Ising model on the fcc lattice, with J₁, J₂, J₄ and J₅

The infinite fcc lattice consists of the integer points (x, y, z) with x + y + z even, with metric R² = x² + y² + z². Each site has a spin σ = ±1, and H = Σ J σᵢσⱼ, counting each pair once, with couplings labelled by symmetry class.

class | R² | example | pairs per site
1 | 2 | (0,0,0) to (1,1,0) | 6
2 | 4 | (0,0,0) to (2,0,0) | 3
4 | 8 | (0,0,0) to (2,2,0) | 6
5 | 10 | (0,0,0) to (3,1,0) | 12

Bound the ground-state energy per site, E₀, for (J₁, J₂, J₄, J₅) = (3, −1, 1, 1), (4, 3, −1, 1), (−3, −1, 1, 1), (6, 5, 1, −1), (4, −1, −1, 1) and (12, 5, 3, −2).

With spatial averages C = ⟨σᵢσⱼ⟩, the energy per site is E = 6J₁C₁ + 3J₂C₂ + 6J₄C₄ + 12J₅C₅. An inequality that holds in every state of a small cluster can be averaged over all the cluster's symmetry images. That makes it a linear constraint on these moments in any configuration, periodic or not. Below, a, b, c, … are the values on a cluster's sites, in order, and brackets give the classes of their pairs. Each step adds a constraint that the last optimum violates, and minimizes E again. The steps were picked from a wider search, with the final certificate known.

For (3, −1, 1, 1), E = 18C₁ − 3C₂ + 6C₄ + 12C₅. Term by term, E ≥ −39 at the moments (C₁, C₂, C₄, C₅) = (−1, 1, −1, −1).
On the triangle a (0,0,0), b (3,1,0), c (0,1,1) [ac in class 1; ab, bc in 5], ⟨(a+b+c)²⟩ = 3 + 2C₁ + 4C₅ ≥ 1, as the sum is odd, so L₁ = 1 + C₁ + 2C₅ ≥ 0. It was −2 at the last optimum; now linear programming gives E ≥ −27 at (−1, 1, −1, 0).
On the equilateral triangle a (0,0,0), b (1,1,0), c (1,0,1) [all pairs in class 1], (a+b+c)² ≥ 1 gives L₂ = 1 + 3C₁ ≥ 0. It was −2; now E ≥ −19 at (−1/3, 1, −1, −1/3).
On (2,0,0), (0,2,0), (0,0,2) [all pairs in class 4], (a+b+c)² ≥ 1 gives L₃ = 1 + 3C₄ ≥ 0. It was −2; now E ≥ −15 at (−1/3, 1, −1/3, −1/3).
On (0,0,0), (2,0,0), (0,2,0) [ab, ac in 2; bc in 4], (b+c−a)² ≥ 1 gives L₄ = 1 − 2C₂ + C₄ ≥ 0. It was −4/3; now E ≥ −13 at (−1/3, 1/3, −1/3, −1/3).
The certificate is E + 13 = 6L₁ + 4L₂ + (3/2)L₃ + (3/2)L₄, in which no term is negative. From above, a search of periodic cells suggests σ = −1 only where 2x + z ≡ 0, 1 mod 4 (4-site cell, chalcopyrite-like order). Per cell 16 of 24, 4 of 12, 16 of 24 and 32 of 48 pairs are antiparallel, which matches the optimum, so E₀ = −13.
Relative to the ordering energy (a uniformly random configuration’s energy minus this one’s), 13, the gap went 200%, 108%, 46%, 15%, 0, and dropping one constraint reopens it to 62% (L₁), 62% (L₂), 23% (L₃) or 15% (L₄). For general couplings the multipliers are 6J₅ on L₁, 2J₁ − 2J₅ on L₂, (J₂ + 4J₄)/2 on L₃ and −3J₂/2 on L₄. Varying J₄ alone, the proof holds for J₄ ≥ 1/4. Below 1/4 the structure is beaten by σ = −1 only where y ≡ 0 mod 2 (2-site cell, L1₀ order), with moments (−1/3, 1, 1, −1/3).

For (4, 3, −1, 1), E = 24C₁ + 9C₂ − 6C₄ + 12C₅. With L₁ to L₄, E ≥ −27 at (−1/3, −1, 1, −1/3).
On (0,0,0), (2,0,0), (1,1,0) [ac, bc in 1; ab in 2], (a+b+c)² ≥ 1 gives L₅ = 1 + 2C₁ + C₂ ≥ 0. It was −2/3; now E ≥ −21 at (−1/3, −1/3, 1, −1/3).
On a (1,0,−1), b (0,0,0), c (2,0,0), d (1,3,0), e (1,0,1) [ab, ac, be, ce in 1; ae, bc in 2; ad, bd, cd, de in 5], ⟨(a+b+c+d+e)²⟩ = 5 + 8C₁ + 4C₂ + 8C₅ ≥ 1, so L₆ = 1 + 2C₁ + C₂ + 2C₅ ≥ 0. It was −2/3; now E ≥ −17 at (−1/3, −1/3, 1, 0).
On (1,−1,0), (0,0,0), (3,1,0) [ab in 1; ac in 4; bc in 5], (a+b−c)² ≥ 1 gives L₇ = 1 + C₁ − C₄ − C₅ ≥ 0. It was −1/3; now E ≥ −15 at (−1/3, −1/3, 2/3, 0).
The certificate is E + 15 = 9L₆ + 6L₇. Take σ = −1 only where x + y − z ≡ 0 mod 4 (2-site cell, L1₁ order). Per cell 6 of 12, 6 of 6, 0 of 12 and 12 of 24 pairs are antiparallel, and the moments are (0, −1, 1, 0), so E₀ = −15.
Relative to the ordering energy, 15, the gap went 80%, 40%, 13%, 0, and dropping one constraint reopens it to 40% (L₆) or 13% (L₇). The simpler choice of σ = +1 everywhere has moments (1, 1, 1, 1), so the certificate's nonzero term is L₆ = 6, and it lies 9·6 = 54 above the lower bound.

For (−3, −1, 1, 1), E = −18C₁ − 3C₂ + 6C₄ + 12C₅. With L₁ to L₇, E ≥ −33 at (1, 1/3, −1/3, −1).
On (0,0,0), (1,1,0), (2,2,0) [ab, bc in 1; ac in 4], (a−b+c)² ≥ 1 gives L₈ = 1 − 2C₁ + C₄ ≥ 0. It was −4/3; now E ≥ −27 at (1, 1, 1, −1).
On (−2,0,0), (0,0,0), (1,1,0) [bc in 1; ab in 2; ac in 5], (a−b+c)² ≥ 1 gives L₉ = 1 − C₁ − C₂ + C₅ ≥ 0. It was −2; now E ≥ −21 at (1, −1, 1, −1).
On (0,0,0), (3,1,0), (0,2,0) [ac in 2; ab, bc in 5], (a+b+c)² ≥ 1 gives L₁₀ = 1 + C₂ + 2C₅ ≥ 0. It was −2; now E ≥ −15 at (1, −1/3, 1, −1/3).
The certificate is E + 15 = 6L₈ + 6L₉ + 3L₁₀. Take σ = −1 only where x + y − z ≡ 0, 2 mod 8 (4-site cell). Per cell 6 of 24, 6 of 12, 12 of 24 and 36 of 48 pairs are antiparallel, and the moments are (1/2, 0, 0, −1/2), so E₀ = −15.
Relative to the ordering energy, 15, the gap went 120%, 80%, 40%, 0, and dropping one constraint reopens it to 53% (L₈), 80% (L₉) or 40% (L₁₀). The simpler choice of σ = +1 everywhere has moments (1, 1, 1, 1), so the certificate's nonzero term is L₁₀ = 4, and it lies 3·4 = 12 above the lower bound.

For (6, 5, 1, −1), E = 36C₁ + 15C₂ + 6C₄ − 12C₅. With L₁ to L₁₀, E ≥ −31 at (−1/3, −1/3, −1/3, 1).
On a (1,−1,0), b (0,0,0), c (2,0,0), d (1,1,0), e (1,0,1) [ab, ac, ae, bd, be, cd, ce, de in 1; ad, bc in 2], ⟨(a+b+c+d+e)²⟩ = 5 + 16C₁ + 4C₂ ≥ 1, so L₁₁ = 1 + 4C₁ + C₂ ≥ 0. It was −2/3; now E ≥ −29 at (0, −1, −1/3, 1).
On the sites of L₆, ⟨(a+b+c−d+e)²⟩ = 5 + 8C₁ + 4C₂ − 8C₅ ≥ 1, so L₁₂ = 1 + 2C₁ + C₂ − 2C₅ ≥ 0. It was −2; now E ≥ −17 at (0, −1, −1/3, 0).
On the centred square a (0,0,0), b (2,0,0), c (1,1,0), d (0,2,0), e (2,2,0) [ac, bc, cd, ce in 1; ab, ad, be, de in 2; ae, bd in 4], ⟨(a+b+c+d+e)²⟩ = 5 + 8C₁ + 8C₂ + 4C₄ ≥ 1, so L₁₃ = 1 + 2C₁ + 2C₂ + C₄ ≥ 0. It was −4/3; now E ≥ −43/3 at (−2/9, −1/9, −1/3, 2/9).
On a (1,1,−2), b (0,0,0), c (2,0,0), d (1,1,0), e (0,2,0), f (2,2,0), g (1,0,1), k (0,1,1), l (2,1,1), m (1,2,1) [bd, bg, bk, cd, cg, cl, de, df, dg, dk, dl, dm, ek, em, fl, fm, gk, gl, km, lm in 1; ad, bc, be, cf, ef, gm, kl in 2; ab, ac, ae, af, bl, bm, ck, cm, eg, el, fg, fk in a further class 3, with R² = 6; bf, ce in 4; ag, ak, al, am in 5], ⟨(b+c+d+e+f+g+k+l+m−2a)²⟩ = 13 + 40C₁ + 8C₂ + 4C₄ − 16C₅ ≥ 1, so L₁₄ = 3 + 10C₁ + 2C₂ + C₄ − 4C₅ ≥ 0. It was −2/3; now E ≥ −13 at (−1/6, −1/3, 0, 1/6).
The certificate is E + 13 = L₁₁ + 2L₁₂ + 4L₁₃ + 2L₁₄. Take σ = −1 only where 3x + 2y − z ≡ 0, 1, 3, 6 mod 8 (8-site cell). Per cell 28 of 48, 16 of 24, 24 of 48 and 40 of 96 pairs are antiparallel, which matches the optimum, so E₀ = −13.
Relative to the ordering energy, 13, the gap went 138%, 123%, 31%, 10%, 0, and dropping one constraint reopens it to 3.8% (L₁₁), 13% (L₁₂), 31% (L₁₃) or 10% (L₁₄). As C₄ = −L₁₁ − L₁₂ + (1/2)L₁₃ + (1/2)L₁₄, any configuration within ε of E₀ has −ε ≤ C₄ ≤ (1/4)ε.

For (4, −1, −1, 1), E = 24C₁ − 3C₂ − 6C₄ + 12C₅. With L₁ to L₁₄, E ≥ −21 at (−1/3, 1, 1, −1/3).
The certificate is E + 21 = 6L₁ + 6L₂ + 3(1 − C₂) + 6(1 − C₄). Take σ = −1 only where y ≡ 0 mod 2 (2-site cell, L1₀ order). Per cell 8 of 12, 0 of 6, 0 of 12 and 16 of 24 pairs are antiparallel, which matches the optimum, so E₀ = −21.
Relative to the ordering energy, 21, dropping one constraint reopens the gap to 9.5% (L₁) or 4.5% (L₂). For general couplings the multipliers are 6J₅ on L₁, 2J₁ − 2J₅ on L₂, −3J₂ on (1 − C₂) and −6J₄ on (1 − C₄). Varying J₂ alone, the proof holds for J₂ ≤ 0.

For (12, 5, 3, −2), E = 72C₁ + 15C₂ + 18C₄ − 24C₅. With L₁ to L₁₄, E ≥ −25 at (−1/3, 1/3, −1/3, 0).
On a cluster of 15 sites, optimized weights (not listed), checked on all 2¹⁵ states, give L₁₅ = 10 + 36C₁ + 3C₂ + 6C₄ − 12C₅ ≥ 0. It was −3; now E ≥ −24 at (−1/9, −2/9, −1/3, 5/18).
On a (0,0,−2), b (1,0,−1), c (0,−2,0), d (1,−1,0), e (−2,0,0), f (0,0,0), g (2,0,0), k (1,1,0), l (0,2,0), m (1,0,1), o (0,0,2), add these lines, whose means follow the arrows:
  3(bd + bf + bg + bk + df + dg + dm + fk + fm + gk + gm + km) → 36C₁
  4fg + 3(bm + dk) + af + cf + fl + fo − 2ef → 12C₂
  ac + ae + ag + al + ce + cg + co + el + eo + gl + go + lo → 12C₄
  −3(be + de + ek + em) → −12C₅
  ao + cl − 2eg → 0, in a further class 8, with R² = 16
Over 2¹¹ states the least sum is −12, so L₁₆ = 1 + 3C₁ + C₂ + C₄ − C₅ ≥ 0. It was −1/6; now E ≥ −22 at (−1/4, 0, −1/3, −1/12).
The certificate is E + 22 = L₁₅ + 12L₁₆. Take σ = −1 only at (−2,0,0), (0,0,0), (2,0,0), (0,4,0), (1,0,1), (1,2,1), (0,3,1), (0,5,1), with periods (2,−1,1), (−1,1,2), (2,5,−1) (16-site cell). Per cell 58 of 96, 26 of 48, 60 of 96 and 92 of 192 pairs are antiparallel, and the moments are (−5/24, −1/12, −1/4, 1/24), so −22 ≤ E₀ ≤ −87/4. The gap, 1/4, comes from L₁₅ = 1/4. The search did not close it.
Relative to the ordering energy, 87/4, the gap went 15%, 10%, 1.1%, and dropping one constraint widens it to 15% (L₁₅) or 10% (L₁₆). The simpler choice of σ = −1 only where 3x + 2y − z ≡ 0, 1, 3, 6 mod 8 (8-site cell) has moments (−1/6, −1/3, 0, 1/6), so the certificate's nonzero term is L₁₅ = 1, and it lies 1 above the lower bound.

The searches whose results were kept took 1 s, with candidate clusters and inequalities already listed.